Error bounds on the number of promoted electrons in HAlS

HAlS is linear, in the order H–Al–S along z. It has Al–H = 1.57 Å and Al–S = 2.01 Å. Ĥ is the Coulomb Hamiltonian of 10 electrons (20 more are frozen) in 9 orbitals: 7σ² 8σ² 9σ² 3π⁴ of Hartree–Fock (RHF) in cc-pVDZ, and the 4 virtual combinations closest to the STO-3G space. Its rounded integrals define a finite-basis problem, not the continuum one. Energies are in mEh, with totals counted from E(RHF) = −640.049 Eh. The Fock levels are 7σ −872 (84% on S), 8σ −560 (51% on H), 9σ −418 (66% on S), 3π −344 (86% on S), 4π 186 (85% on Al), 10σ 219 (52% on Al) and 11σ 649 (64% on Al). Percentages are uncertified weights of orbitals on atoms and, below, of vectors in excitations i → a of the RHF determinant (only the largest are listed).

ψ is the lowest of 1436 ¹A₁ states (in C₂v), and A is the number of promoted electrons, the total occupation of the orbitals that RHF leaves empty. Operators are projected on these states. Atomic orbitals are the valence STO-3G functions, projected on the active orbitals and Löwdin-orthogonalized. Enclose ⟨A⟩ in ψ from the means E, a and standard deviations σ, Δ of Ĥ, A in trial states φ: the normalized Møller–Plesset wavefunctions through a given order. A sharp floor under the second level may be used. Bounds are rounded outwards. Widths are taken from the printed bounds; other table entries, intermediate steps and diagnostics use unrounded values.

As an exception, ratios quoted in the text come from the printed numbers. Bounds on sin θ are rounded up, and the worst-case cos θ down.

The one-electron matrix of A has the rounded eigenvalues 0 (×5), 1 (×4). Filling the unrounded ones from either end with 5 pairs gives A₋ = 0 ≤ A ≤ A₊ = 8. The determinant is an eigenstate of A, with Δ = 0, and its σ² = 245² is 16% 3π² → 4π², 15% 9σ 3π → 4π 10σ and 9.7% 9σ 3π → 4π 11σ. The second ¹A₁ level (90% 3π → 4π), rounded down, is β = 194. A verified Cholesky factorization of Ĥ − β plus a rank-one term proves that only ψ lies below it (this step needs the whole matrix, and is not timed below).

Write ψ = φ cos θ + χ sin θ, with χ ⊥ φ. Any admixture of levels above β adds to the spread of φ's energy, so (Temple, Eckart) tan θ ≤ σ/(β − E), which for order 1 is 107.9/(194 + 45.7): at worst, sin θ = 0.4105 and cos θ = 0.9118. If B ⪰ 0 has mean b in φ, Cauchy–Schwarz gives ⟨B⟩ ≥ ⟨ψ|B|φ⟩²/b ≥ (b cos θ − Δ sin θ)²/b for a positive bracket (Weinhold). Here a = 0.058 and Δ = 0.3356. For B = A the bracket is 0.058×0.9118 − 0.3356×0.4105 = −0.085, which adds nothing to A₋. For B = 8 − A the bracket is 7.942×0.9118 − 0.3356×0.4105 = 7.104, so ⟨A⟩ ≤ 8 − 7.104²/7.942 ≈ 1.65.

The same steps for each trial state, with the milliseconds taken to find it, give:
φ | dimension | ms | E | σ | a | Δ | sin θ ≤ | lower | upper
RHF | 1 | <0.1 | 0.0 | 245 | 0.000 | 0 | 0.784 | A₋ | 4.92
order 1 | 78 | 2 | −45.7 | 108 | 0.058 | 0.336 | 0.411 | A₋ | 1.65
order 2 | 751 | 4 | −52.6 | 65.1 | 0.084 | 0.404 | 0.256 | A₋ | 0.80
order 3 | 1380 | 6 | −54.0 | 49.2 | 0.105 | 0.449 | 0.195 | A₋ | 0.58
order 4 | 1436 | 7 | −54.5 | 41.8 | 0.109 | 0.460 | 0.166 | A₋ | 0.48
order 6 | 1436 | 12 | −54.7 | 36.8 | 0.114 | 0.470 | 0.147 | 0.01 | 0.42
order 8 | 1436 | 15 | −54.7 | 37.9 | 0.116 | 0.473 | 0.151 | 0.01 | 0.44

Every other configuration has A ≥ 1, so the RHF determinant has a weight of at least 0.58 in ψ. The width at order 6 is 3.5 times 0.116, the distance from RHF's 0 to the uncertified true 0.116.

Diagonalization (uncertified) gives E₀ = −54.99 and ⟨A⟩ = 0.1164, and locates the slack. For some of the trial states, the table compares the bound on sin θ that an exact E₀ would allow with the true value, and then shows what the error χ is made of and how much it changes ⟨A⟩:
φ | E − E₀ | Eckart's √((E − E₀)/(β − E₀)) | true sin θ | χ | cosine of χ and (A − a)φ | linear term, sin 2θ ⟨χ, Aφ⟩ | ⟨A⟩ − a
order 1 | 9.3 | 0.20 | 0.11 | 47% singles | 0.48 | 0.037 | 0.058
order 2 | 2.4 | 0.099 | 0.052 | 59% doubles | 0.66 | 0.027 | 0.033
order 3 | 0.95 | 0.062 | 0.029 | 42% singles | 0.37 | 0.0096 | 0.011
order 4 | 0.52 | 0.046 | 0.016 | 43% doubles | 0.44 | 0.0066 | 0.0073
order 6 | 0.29 | 0.035 | 0.0090 | 30% triples | 0.20 | 0.0017 | 0.0019

At order 2, the bound on sin θ is 4.9 times the truth: it allows for an error only 249 above E₀, while the root-mean-square excitation is 1260.

With order 6's sin θ ≤ 0.147, other observables are bounded too:
observable | range | RHF | a | Δ | lower | upper
double occupancy of H, n↑n↓ in its atomic 1s orbital | [0, 1] | 0.35 | 0.30 | 0.457 | 0.17 | 0.44
valence population of S, the number of electrons in its atomic orbitals | [0, 8] | 6.53 | 6.43 | 0.830 | 6.05 | 6.70

Varying Al–S, with new orbitals, order 6 gives:
Al–S | β − E | σ | sin θ ≤ | range | a | Δ | lower | upper
1.70 Å | 321 | 7.55 | 0.0236 | [0, 8] | 0.089 | 0.418 | 0.070 | 0.114
2.01 Å | 249 | 36.8 | 0.147 | [0, 8] | 0.11 | 0.470 | 0.01 | 0.42
2.40 Å | 178 | 154 | 0.656 | [0, 8] | 0.16 | 0.557 | A₋ | 4.07
2.70 Å | 145 | 109 | 0.601 | [0, 8] | 0.19 | 0.583 | A₋ | 3.56
3.20 Å | 109 | 10.1 | 0.0919 | [0, 8] | 0.13 | 0.501 | 0.05 | 0.30